Lower bounds from smaller clusters, for d μ⁺ π⁻ μ⁻

Four point charges move in continuous three-dimensional space, with H = Σ pᵢ²/2mᵢ + Σᵢ<ⱼ qᵢqⱼ/rᵢⱼ and ħ = 1. Particles 1 to 4 are d, π⁻, μ⁺, μ⁻, with charges +1, −1, +1, −1 and masses 17.75, 1.321, 1, 1 in muon masses, so that energies are in muonic hartree. Only Coulomb forces act, and nothing decays. E is the bottom of the spectrum, at zero total momentum. Labels such as 12 name groups of particles. Bound E by splitting H.

Bounds are rounded outwards (lower ones down, upper ones up), with the hydrogen molecules' inverse masses and each ν in the sums over pairs rounded down. Gaps, and percentages of them, come from the printed numbers.

If H is split into pieces, E is at least the sum of their ground energies. An attraction −g/r with kinetic energy νk²/2, where the momentum k is conjugate to the separation, has the ground energy −g²/(2ν). An isolated pair has ν = 1/mᵢ + 1/mⱼ:
attracting pairs | g | ν | energy alone
12 | 1 | 1/17.75 + 1/1.321 | −0.6147
14 | 1 | 1/17.75 + 1 | −0.4733
23 | 1 | 1/1.321 + 1 | −0.2846
34 | 1 | 2 | −0.25

Drop the repulsions (13, 24) and divide each particle's kinetic energy equally among its attractions. Rounded down, the pairs get ν₁₂ = 0.4066; ν₁₄ = 0.5281; ν₂₃ = 0.8785; ν₃₄ = 1, so E ≥ −½[1/0.4066 + 1/0.5281 + 1/0.8785 + 1/1] ≥ −3.2457. Better, particle 1 gives 0.53 to 12 and 0.47 to 14; 2 gives 0.89 to 12 and 0.11 to 23; 3 gives 0.62 to 23 and 0.38 to 34; 4 gives 0.68 to 14 and 0.32 to 34. Then ν₁₂ = 0.7035; ν₁₄ = 0.7064; ν₂₃ = 0.7032; ν₃₄ = 0.7, and E ≥ −½[1/0.7035 + 1/0.7064 + 1/0.7032 + 1/0.7] ≥ −2.8439.

At zero total momentum p₁ can be eliminated, and any combination Σcₙpₙ with cⱼ − cᵢ = 1 (and c₁ = 0) is conjugate to the separation of i and j. A semidefinite program picks
k₁₂ = p₂ + 0.303p₃ + 0.101p₄, ν₁₂ = 0.705
k₁₄ = 0.07p₂ + 0.261p₃ + p₄, ν₁₄ = 0.845
k₂₃ = −0.299p₂ + 0.701p₃ + 0.118p₄, ν₂₃ = 1.076
k₃₄ = −0.077p₂ − 0.595p₃ + 0.405p₄, ν₃₄ = 1.142
To three decimals, Σνk² is 0.812p₂² + 1.055p₃² + 1.054p₄² + 0.112p₂·p₃ + 0.114p₂·p₄ + 0.112p₃·p₄, and twice the kinetic energy is 0.813p₂² + 1.056p₃² + 1.056p₄² + 0.113p₂·p₃ + 0.113p₂·p₄ + 0.113p₃·p₄. Unrounded, the latter minus the former is positive semidefinite. So E ≥ −½[1/0.705 + 1/0.845 + 1/1.076 + 1/1.142] ≥ −2.2035.

A triple can also keep part of a repulsion. Each takes a positive part of the kinetic form, which fixes its three ν (rounded here, with their shares of the isolated values; the rest of each is spent in triples that lack that pair). Its energy is at least inf (hφ)/φ for its Hamiltonian h and any φ > 0 (Barta). Here log φ is a polynomial of 255 terms in compactified distances, and Bernstein expansions verify the infimum. With optimized shares:
124: potential −0.58/r₁₂ − 0.68/r₁₄ + 0.68/r₂₄, with ν₁₂ = 0.4299 (53%), ν₁₄ = 0.5856 (55%), ν₂₄ = 0.6788 (39%). Its pair 14 alone would have −0.3948, and the triple is above −0.39918.
123: potential −0.42/r₁₂ − 0.68/r₂₃ + 0.6/r₁₃, with ν₁₂ = 0.3768 (46%), ν₂₃ = 0.8778 (50%), ν₁₃ = 0.1611 (15%). Its pair 23 alone would have −0.2634, and the triple is above −0.26517.
234: potential −0.32/r₂₃ − 0.41/r₃₄ + 0.32/r₂₄, with ν₂₃ = 0.5975 (34%), ν₃₄ = 0.7489 (37%), ν₂₄ = 0.0250 (1.4%). Its pair 34 alone would have −0.1122, and the triple is above −0.12689.
134: potential −0.32/r₁₄ − 0.59/r₃₄ + 0.4/r₁₃, with ν₁₄ = 0.4334 (41%), ν₃₄ = 0.9697 (48%), ν₁₃ = 0.1459 (14%). Its pair 34 alone would have −0.1795, and the triple is above −0.18282.
So E ≥ −0.39918 − 0.26517 − 0.12689 − 0.18282 ≥ −0.9741.

Alternatively, keep all six forces. At each distance R of its nuclei, a hydrogen molecule's electrons lie above the clamped curve W(R), which includes 1/R and is bounded below separately. Let −ε(s) be the resulting lower bound on the nuclear motion sk²/2 + W, so that ε(0) = 1.1746. Let 2 and 4 play the molecule's electrons, with an inverse mass of at least a = 0.757, and keep only the relative motion of 1 and 3, whose inverse masses, rounded down, add up to ν = 1.05633. Scaling gives s = ν/a ≥ 1.3, and E ≥ −ε/a = −1.0118/0.757 ≥ −1.3366. Better, give a share θ of the whole potential to this molecule, with a = 0.757, and the rest to a second, of opposite charges, in which 1 and 3 play the electrons, with inverse mass b = 0.05633. What is left lets the nuclei vibrate with s = (1.05633 − 2b)/a ≥ 1.2 and (1.757 − 2a)/b ≥ 4.3. So E ≥ −1.0118θ²/a − 1.0118(1 − θ)²/b, whose maximum, near θ = 0.931, is at least −1.2441. The value ε = 1.0118 isn't set by the well, but is all that is proved about W beyond R = 170.

From above, 200 correlated Gaussians give E ≤ −0.8689, in ball arithmetic. Relative to that energy:
pieces | E ≥ | gap | seconds
pairs, equal shares | −3.2457 | 274% | –
pairs, tuned shares | −2.8439 | 227% | –
pairs, mixed momenta | −2.2035 | 154% | 0.03
triples | −0.9741 | 12% | 73
one hydrogen molecule | −1.3366 | 54% | –
two hydrogen molecules | −1.2441 | 43% | –
Thus −0.9741 ≤ E ≤ −0.8689, from the row for triples. Triples close 92% of the gap that pairs leave.

The rest is uncertified. The triples' own trial energies add up to −0.9661, so up to about 7.6% of their gap comes from bounding them, and the rest from the splitting. With the repulsions dropped, the best triples would give about −2.13. In the Gaussian state the repulsion is 0.267 (13) and 0.280 (24), or 41% of the pairs' gap of 1.3346. Each triple's mean in that state exceeds its bound. The last column is the loss, relative to |E|, of the best splitting without that triple and its copies.
triple | mean | excess, over all copies | loss without it
124 | −0.36912 | 0.03006 | 28%
123 | −0.23930 | 0.02587 | 25%
234 | −0.10121 | 0.02568 | 13%
134 | −0.15930 | 0.02352 | 16%

The relaxations' optimal ⟨1/r⟩, beside the Gaussian state's:
pairs | coupling | pairs' optimum | triples' optimum | Gaussians
12 | −1 | 1.42 | 0.95 | 1.14
13 | +1 | dropped | 0.31 | 0.267
14 | −1 | 1.18 | 0.64 | 0.371
23 | −1 | 0.929 | 0.46 | 0.289
24 | +1 | dropped | 0.29 | 0.280
34 | −1 | 0.876 | 0.48 | 0.483